A lower bound from overlapping impurity models for a C₁₀H₁₀ non-Kekulé diradical with one triangle in the Hubbard model

The molecule is C₁₀H₁₀, with the SMILES [CH2]C(=CC=C)C1=C([CH2])C1=C. Its 10 carbons, numbered in that order, have one π orbital each, and the 10 bonds are 1–2–3–4–5, 6–7–8, 9–10, 2–6, 6–9 and 7–9. The Hamiltonian is H = −t Σ hᵢⱼ + U Σ nᵢ↑nᵢ↓, where hᵢⱼ = Σσ (c†ᵢσ cⱼσ + h.c.) hops along a bond. Here t = 1 and U = 1, so energies are in units of t.

We bound E₀, the lowest energy of this finite lattice model with 10 π electrons, by writing H as small impurity models plus free electrons.

Bounds are rounded outwards (lower ones down, upper ones up). Gaps and their percentages come from the printed numbers.

The Hückel levels are −2.483, −1.714, −1.070, −0.618, 0 (twice), 0.867, 1.373, 1.618 and 2.028, so 10 free electrons leave an open shell, with two in the two orbitals at 0. The best determinant found, with Sᶻ = 1, gives −9.459 and a Lanczos vector of spin 1 over 63,504 determinants gives E₀ ≤ −9.616. The difference, 0.157, serves as the correlation energy.

Let P be the spin-summed density matrix of free electrons at a temperature τ. For τ = 0.3, the best of seven tried for single atoms, the chemical potential is 0.03 and the occupations, each rounded from its full value, are over 1.99, 1.99, 1.95, 1.79, 1.05 (×2), 0.12, 0.02, 0.01 and under 0.01. In P, atom i is tied to just one other orbital, its bath fᵢ ∝ Σ Pᵢⱼcⱼ over j ≠ i. Since n↑n↓ = 0.5(n − 1)² + 0.5(n − 1), we take from H, for each atom, the two-orbital piece 0.5(nᵢ − 1)² − vΣσ(c†ᵢσfᵢσ + h.c.) + a(nᵢ − 1) + b(Σσ f†ᵢσfᵢσ − 1), with fᵢ normalized. What remains has no interaction, and the lowest energies of all the parts add up to a lower bound, although the fᵢ overlap. A piece's lowest energy is taken over all electron numbers. Below, fᵢ is row i of 100P, rounded and without its smallest entries, for the first of the equivalent atoms; v, a and b are tuned; and the slack is the piece's mean in the symmetry-averaged trial state less its bound.

atoms | fᵢ ∝ | v | a | b | energy ≥ | slack
1 | 66c₂ − 15c₄ − 11c₇ − 11c₉ + 4c₈ + 4c₁₀ − 3c₃ + 3c₆ | 0.14 | 0.12 | 0.08 | −0.1258 | 0.078
2 | 66c₁ + 51c₃ + 45c₆ − 15c₅ − 11c₈ − 11c₁₀ − 4c₇ − 4c₉ | 0.74 | 0.06 | 0.11 | −1.2516 | 0.017
3 | 59c₄ + 51c₂ − 7c₇ − 7c₉ − 3c₁ | 0.17 | 0.06 | 0.08 | −0.1722 | 0.088
4 | 74c₅ + 59c₃ − 15c₁ − 8c₆ + 3c₈ + 3c₁₀ | 0.86 | −0.05 | −0.02 | −1.4883 | 0.018
5 | 74c₄ − 15c₂ + 3c₇ + 3c₉ | 0.17 | 0.11 | 0.07 | −0.1726 | 0.076
6 | 48c₇ + 48c₉ + 45c₂ − 10c₈ − 10c₁₀ − 8c₄ + 3c₁ | 0.21 | 0.26 | 0.15 | −0.2429 | 0.082
7, 9 | 69c₈ + 48c₆ + 41c₉ − 11c₁ − 10c₁₀ − 7c₃ − 4c₂ + 3c₅ | 0.6 | −0.16 | −0.22 | −0.9768 | 0.019
8, 10 | 69c₇ − 19c₁₀ − 11c₂ − 10c₆ − 10c₉ + 4c₁ + 3c₄ | 0.17 | 0.02 | 0.13 | −0.1758 | 0.066

The 10 pieces add up to at least −5.7586. H's one-body matrix less theirs has eigenvalues e = −1.486, −0.680, −0.165, −0.092, −0.091, −0.090, −0.080, 0.392, 0.837 and 0.884, and the remainder is Σ e(n − 1) over those orbitals. With 10 electrons Σ e(n − 1) is at least −4.457, so E₀ ≥ −4.457 − 5.7586 = −10.2156. The 10 pieces' slacks add up to 0.529, which is 88% of the 0.5996 between this and the upper bound.

With P unrounded, τ sets how far the baths reach. A piece can also be a bond with its baths (orthogonalized to it and each other), any one-body terms and tuned shares of U. Each bound is found and verified in about 0.2 s for atoms and 1.5 s for bonds, and gaps are shares of the correlation energy.

τ | neighbours' share of Σ Pᵢⱼ², i ≠ j | E₀ ≥ from 10 atoms | gap | E₀ ≥ from 10 bonds | gap
0.1 | 92% | −10.199 | 371% | −9.806 | 121%
0.2 | 93% | −10.198 | 371% | −9.801 | 118%
0.3 | 94% | −10.196 | 369% | −9.793 | 113%
0.5 | 97% | −10.243 | 399% | −9.795 | 114%
0.7 | 98% | −10.296 | 433% | −9.803 | 119%
1 | 99% | −10.352 | 469% | −9.820 | 130%
2 | 99.9% | −10.413 | 508% | −9.841 | 143%

At τ = 0.3, the 12 connected triples with their baths (up to six orbitals, 53 s) give E₀ ≥ −9.687, a gap of 45%. Without baths, the bounds and gaps are −11.709 (1333%) for atoms, −11.009 (887%) for bonds, −10.347 (466%) for triples and −9.896 (178%) for connected sets of four. At best, −9.687 ≤ E₀ ≤ −9.616. At other U, the best of those temperatures give:

U | best determinant | E₀ ≤ | τ | E₀ ≥ from atoms | gap | τ | E₀ ≥ from bonds | gap
0.5 | −10.6063 | −10.6461 | 0.2 | −10.9582 | 784% | 0.3 | −10.7275 | 205%
2 | −7.280 | −7.851 | 0.3 | −8.892 | 182% | 0.7 | −8.176 | 57%
4 | −4.289 | −5.388 | 1 | −6.910 | 138% | 1 | −5.828 | 40%
8 | −2.225 | −3.078 | 2 | −4.468 | 163% | 2 | −3.454 | 44%